A screened interlayer exciton

For layers 3 apart with screening length r₀ = 1, the attraction is modelled as v = ∫₀^∞ e^(−t) dt/√(r² + 9 + t²). In excitonic units the relative motion in the continuum plane has H = −½∇² + V, with V = −v. Enclose E, the third level with angular momentum m = 0.

Bounds are rounded outwards (lower ones down, upper ones up), and coefficients so as to lower each tangent and raise the parabola. Gaps and percentages come from the printed numbers.

Near 0, v ≈ 0.3102, and far out v ≈ 1/r − 5.5/r³. Since V ≥ −1/r, the Coulomb level with two nodes, n = 5/2, gives E ≥ −1²/(2·2.5²) = −2/25. V is convex in 1/r, so it lies above its tangent at r = 7.8, −0.0177 − 0.7835/r. Hence E ≥ −0.0177 − 0.7835²/(2·2.5²) ≥ −0.0669. V is concave in r², so it lies below the parabola −0.05692 + 0.00002777r² that touches at r = 26. Its frequency is ω = √0.00005554, so E ≤ −0.05692 + 5ω ≤ −0.01965.

Some values, each from the unrounded v:
r | r·v | V | tangent | parabola
0.5 | 0.153 | −0.306 | −1.58 | −0.0569
2 | 0.525 | −0.263 | −0.409 | −0.0568
5 | 0.837 | −0.167 | −0.174 | −0.0562
9 | 0.939 | −0.104 | −0.105 | −0.0547
10 | 0.950 | −0.0950 | −0.0961 | −0.0541
20 | 0.987 | −0.0493 | −0.0569 | −0.0458
30 | 0.994 | −0.0331 | −0.0438 | −0.0319
50 | 0.998 | −0.0200 | −0.0334 | 0.0125
90 | 0.999 | −0.0111 | −0.0264 | 0.168

Temple's E ≥ ⟨H⟩ − variance/(ρ − ⟨H⟩) needs a floor ρ under all but three levels of m = 0. The tangent at r = 13, with n = 7/2, gives −0.00451 − 0.9107²/(2·3.5²) ≥ −0.03837. Counting nodes in a staircase below V gives ρ = −0.0254.

Lehmann's and Ritz's bounds from (1 + αr)exp(−αr), with a geometric sequence of α chosen afresh in each row. The moments (uncertified) are Ritz's, and the variance is that of the mixture with the highest Temple bound. Gaps are relative to the binding at the best upper bound.
functions | first α | ratio | ⟨r⟩ | ⟨v⟩ | variance | lower | upper | gap/binding | seconds, given the α
3 | 0.17 | 1.3 | 23.1 | 0.0522 | 6.8e-5 | −0.0438 | −0.0384 | 0.13 | 0.2
4 | 0.2 | 1.3 | 19.8 | 0.0631 | 2.3e-5 | −0.0415 | −0.0402 | 0.032 | 0.04
5 | 0.2 | 1.3 | 18.3 | 0.0686 | 3.1e-6 | −0.040806 | −0.040723 | 0.0020 | 0.05
7 | 0.2 | 1.2 | 18.0 | 0.0688 | 9.3e-7 | −0.040790 | −0.040770 | 4.9e-4 | 0.07
10 | 0.2 | 1.2 | 18.0 | 0.0688 | 6.1e-10 | −0.040771033 | −0.040770999 | 8.3e-7 | 0.08

So −0.040771033 ≤ E ≤ −0.040770999. Half of the variance comes from r < 5.5 with three functions, and from r < 2.6 with 10. Relative to the binding energy, the earlier lower bounds fall short of the best upper one by 96.2% (Coulomb) and 64% (tangent).

Some low levels:
m, level | tangent | parabola | lower | upper
0, 1 | −0.2318 | −0.1704 | −0.187629 | −0.187628
1, 1 | −0.1244 | −0.0906 | −0.108829 | −0.108828
0, 2 | −0.1244 | −0.0499 | −0.077594 | −0.077593
2, 1 | −0.0669 | −0.0499 | −0.062607 | −0.062606
1, 2 | −0.0669 | −0.0299 | −0.052228 | −0.052227
0, 3 | −0.0669 | −0.01965 | −0.040772 | −0.040770
So 2p lies at least 0.0312 below 2s, with which 1/r makes it degenerate. The first two s levels' upper bounds give binding energies in the ratio 2.4, against 9 for 1/r.